The magnetization curve of the spin-½ Heisenberg triangular tube

Each cell n ∈ ℤ has spins aₙ, bₙ and cₙ of length ½ (ħ = 1), and

H = H₀ − h Sᶻ_total, with H₀ = Σₙ [aₙ·aₙ₊₁ + bₙ·bₙ₊₁ + cₙ·cₙ₊₁ + 2 (aₙ·bₙ + bₙ·cₙ + aₙ·cₙ)].

Bound M, the ground state's Sᶻ per cell, for h ≥ 0.

Bounds on energies, M and h are rounded outwards (lower ones down, upper ones up). Widths come from the printed bounds.

Let e(h) be the ground-state energy per cell. At h = 3.2, the translates of

K = a₂·a₃ + b₁·b₂ + c₁·c₂ + 2 a₂·b₂ + 2 b₂·c₂ + 2 a₂·c₂ − 2.5 aᶻ₂ − 0.7 aᶻ₃ − 0.75 bᶻ₁ − 2.45 bᶻ₂ − 0.75 cᶻ₁ − 2.45 cᶻ₂

add up to H. The lowest sectors of K begin at −3.563 for total Sᶻ = 0 (20 states), −3.799 for 1 (15), −3.770 for 2 (6) and −2.55 for 3 (1). So e(3.2) ≥ −3.799.

Below, L ≤ e comes in the same way from clusters of up to ten spins, with the best added operator that cancels between translates. These are separate certificates, which are not printed, and L(3.2) = −3.477 improves on the bound from K. A matrix-product state with ⟨H₀⟩ ≤ ε and magnetization m (both rounded safely) gives e ≤ U = ε − hm, rounded up. Reversing all spins shows that M ≥ 0 for h > 0. A ground state at h is a trial state at h′, so (h′ − h)M ≤ U(h) − L(h′), and the best h′ on each side gives the last column. A cluster certificate proves M = 1.5 for h > 5.001.

h | ε | m | U | L | proved M
0 | −2.3373 | 0 | −2.3373 | −2.459 | within ±0.19
0.4 | −2.3235 | 0.0535 | −2.3449 | −2.462 | 0 to 0.27
0.8 | −2.2784 | 0.1274 | −2.3803 | −2.488 | 0 to 0.36
1.2 | −2.1608 | 0.2442 | −2.4538 | −2.556 | 0 to 0.49
1.6 | −1.9841 | 0.3696 | −2.5754 | −2.667 | 0.10 to 0.56
2 | −1.7581 | 0.5 | −2.7581 | −2.839 | 0.25 to 0.60
2.4 | −1.7581 | 0.5 | −2.9581 | −3.034 | 0.36 to 0.65
2.8 | −1.7581 | 0.5 | −3.1581 | −3.236 | 0.40 to 0.77
3.2 | −1.1707 | 0.6971 | −3.4014 | −3.477 | 0.46 to 0.91
3.6 | −0.677 | 0.8424 | −3.7096 | −3.77 | 0.59 to 1.04
4 | −0.1475 | 0.9818 | −4.0747 | −4.122 | 0.76 to 1.18
4.4 | 0.4476 | 1.1234 | −4.4953 | −4.55001 | 0.93 to 1.31
4.8 | 1.2372 | 1.2946 | −4.9768 | −5.017 | 1.06 to 1.44
5.2 | 2.25 | 1.5 | −5.55 | −5.55 | 1.5

The trial states stay at m ≈ 1/2 (1/3 of saturation) from h = 2 to 2.8, but with U − L up to 0.0809 there, M is held only loosely. The trial state at h = 2 has, averaged over n, ⟨aᶻₙ⟩ = 0.155, ⟨bᶻₙ⟩ = 0.189, ⟨cᶻₙ⟩ = 0.155, ⟨aₙ·aₙ₊₁⟩ = −0.211, ⟨bₙ·bₙ₊₁⟩ = −0.113, ⟨cₙ·cₙ₊₁⟩ = −0.211, ⟨aₙ·bₙ⟩ = −0.237, ⟨bₙ·cₙ⟩ = −0.237 and ⟨aₙ·cₙ⟩ = −0.137.

At h = 2.4, the rows 1.6 and 3.2 give (−2.667 + 2.9581)/0.8 ≤ M ≤ (−2.9581 + 3.477)/0.8. That interval depends on the cluster (a run of sites in the order a₁, b₁, c₁, a₂, …) as follows.

best of up to three clusters of each length, by the sum of both L | L(1.6) | L(3.2) | M(2.4) | width, as a part of saturation | time
a₁…c₂ | −3.053 | −3.631 | 0 to 0.85 | 57% | 0.07 s
a₁…a₃ | −2.896 | −3.553 | 0.07 to 0.75 | 45% | 0.1 s
a₁…b₃ | −2.788 | −3.514 | 0.21 to 0.70 | 33% | 0.3 s
a₁…c₃ | −2.704 | −3.502 | 0.31 to 0.68 | 25% | 1 s
first table (up to 10 spins) | −2.667 | −3.477 | 0.36 to 0.65 | 19% | 11 s

The rounded table can't prove an exactly flat plateau, but it limits how wide one can be. A state of magnetization M has ⟨H₀⟩ ≥ L + hM for every row of the first table. To be a ground state it must lie at or below every trial energy, which is possible only between the fields listed here for chosen values of M.

M | ⟨H₀⟩ ≥ | lowest h | highest h
0 | −2.459 | 0 | (−2.1608 + 2.459)/0.2442 ≤ 1.23
1/2 | −1.834 | (−1.834 + 2.1608)/(0.5 − 0.2442) ≥ 1.27 | (−1.1707 + 1.834)/(0.6971 − 0.5) ≤ 3.37
1 | −0.122 | (−0.122 + 0.677)/(1 − 0.8424) ≥ 3.52 | (1.2372 + 0.122)/(1.2946 − 1) ≤ 4.62